An electron and a repulsive charge in a disc with a harmonic potential and a Neumann wall: local-energy bounds

In effective atomic units, H = −½∇² + 1/r + 0.005r² acts in the 2D continuum region r < 4, with ∂ψ/∂r = 0 at r = 4. States go as e^(imφ). Bound E, the lowest level with m = 1, from both sides. Levels are counted within that sector.

Bounds, including intermediate ones, are rounded outwards (lower ones down, upper ones up). Gaps and shortfalls come from the printed numbers.

Since 1/r + 0.005r² ≥ 0.33, and the lowest level without it is at least 0.1059, E ≥ 0.4359.

Put r = 4x and write the radial function as r f(x). On 0 < x < 1,
  Hf = [−25x f″ − 75f′ + (200 + 64x³)f]/(800x).
The boundary condition is f′(1) = −f(1). If f > 0 inside, E lies between the extremes of the local energy e = Hf/f (Barta). For e to stay finite, f needs f′(0) = (8/3)f(0) (the cusp).

For f = a₀ + a₁x + a₂x² that means 8a₀ − 3a₁ = 0 and a₀ + 2a₁ + 3a₂ = 0, so f = 9 + 24x − 19x². Then e = (1075 − 475x + 72x² + 192x³ − 152x⁴)/(900 + 2400x − 1900x²), which is least near x = 0.80 and greatest at x = 0, so 0.484 ≤ E ≤ 43/36.

Degree 3 allows:
  f = 3 + 8x − x² − 4x³,
  f′ = 8 − 2x − 12x²,
  f″ = −2 − 24x,
  800x·Hf = 1800x + 1300x² − 608x³ + 512x⁴ − 64x⁵ − 256x⁶,
  e = (450 + 325x − 152x² + 128x³ − 16x⁴ − 64x⁵)/(600 + 1600x − 200x² − 800x³).
Expand both polynomials in x^j(1 − x)^(5 − j):
j | numerator | denominator | ratio
0 | 450 | 600 | 0.750
1 | 2575 | 4600 | 0.560
2 | 5648 | 12200 | 0.463
3 | 6122 | 14200 | 0.431
4 | 3334 | 7200 | 0.463
5 | 671 | 1200 | 0.559
The denominators are positive, so f has no other zero and e is a weighted mean of the ratios. Rows 3 and 0 prove 0.431 ≤ E ≤ 0.750.

Degree 5 does better:
  f = 3 + 8x + 2x² − 8x³ − x⁴ + 2x⁵,
  f′ = 8 + 4x − 24x² − 4x³ + 10x⁴,
  f″ = 4 − 48x − 12x² + 40x³,
  800x·Hf = 1200x + 3400x² − 808x³ − 1438x⁴ + 528x⁵ − 512x⁶ − 64x⁷ + 128x⁸,
  e = (600 + 1700x − 404x² − 719x³ + 264x⁴ − 256x⁵ − 32x⁶ + 64x⁷)/(1200 + 3200x + 800x² − 3200x³ − 400x⁴ + 800x⁵).
Expand both polynomials in x^j(1 − x)^(7 − j):
j | numerator | denominator | ratio
0 | 600 | 1200 | 0.5000
1 | 5900 | 11600 | 0.5086
2 | 22396 | 45200 | 0.4955
3 | 43761 | 90800 | 0.4819
4 | 48348 | 100800 | 0.4796
5 | 30282 | 61600 | 0.4916
6 | 9752 | 19200 | 0.5079
7 | 1217 | 2400 | 0.5071
Rows 4 and 1, rounded outwards, prove 0.4796 ≤ E ≤ 0.5087. Subdivision sharpens that to 0.4875 ≤ E ≤ 0.5072, with e least near x = 0.49.

The next level in the sector is Δ ≈ 0.981 higher. Polynomials fitted to flatten e about a numerical solution's energy, checked exactly, give:
degree | lower | upper | gap/Δ | seconds
4 | 0.480 | 0.519 | 0.040 | 0.006
6 | 0.4985 | 0.4998 | 0.0013 | 0.01
8 | 0.499161 | 0.499185 | 2.4e-5 | 0.01
10 | 0.49917240 | 0.49917272 | 3.3e-7 | 0.02

At E ≈ 0.4992 the eigenfunction's series begins 1 + 2.67x + 0.670x² − 2.48x³ − 1.17x⁴ + 1.06x⁵, and f/3 begins 1 + 2.67x + 0.667x² − 2.67x³ − 0.333x⁴ + 0.667x⁵. The printed f of degree 5 has ⟨r⟩ ≈ 3.188, against 3.180 for the eigenfunction (both uncertified). Its bounds are 0.020 Δ apart, while its mean energy is only 3.7e-5 Δ above E (from unrounded values). The comparison bound falls short of the best upper bound by 0.064 Δ (potential's minimum).

Local-energy bounds on the same level as the outer wall moves:
outer wall's r | lower | upper
2.8 | 0.73339 | 0.73340
3.6 | 0.55295 | 0.55296
4 | 0.49917 | 0.49918
5.2 | 0.41189 | 0.41190